Sobolev's inequality for an ellipsoidal well

A particle in three dimensions has H = −∇² − λv (ħ²/2m = 1), with v = e^(−s) and s² = 3x² + 2xy + y² + 4z². Enclose the coupling λ* above which it binds.

Bounds are rounded outwards (lower ones down, upper ones up). Their gap and ratio come from the rounded numbers as printed.

Sobolev's inequality ∫|∇ψ|² ≥ 3(π/2)^(4/3)‖ψ‖₆² and Hölder's exclude binding while λ(∫v^(3/2))^(2/3) ≤ 3(π/2)^(4/3). The form s² has the matrix [[3, 1, 0], [1, 1, 0], [0, 0, 4]], with determinant 8 and trace 8. As ∫s²v^(3/2) ds = 16/27, ∫v^(3/2) = 4π·(16/27)/√8 = 16√2·π/27, and λ* ≥ 3(729π²/8192)^(1/3) > 2.87.

For a trial function f(s), cut off far out, |∇s|² averages to a third of the trace. Here f = (1 − e^(−2s/3))/s has ∫s²f′² ds = 1/3 and ∫s²vf² ds = 8/35, so λ* ≤ (8/3)·(1/3)/(8/35) = 35/9 < 3.89.

So 2.87 ≤ λ* ≤ 3.89, a gap of 26% of the upper bound. The bounds' ratio is 1.36, of which a factor 1.33 is the arithmetic over the geometric mean of the matrix's eigenvalues.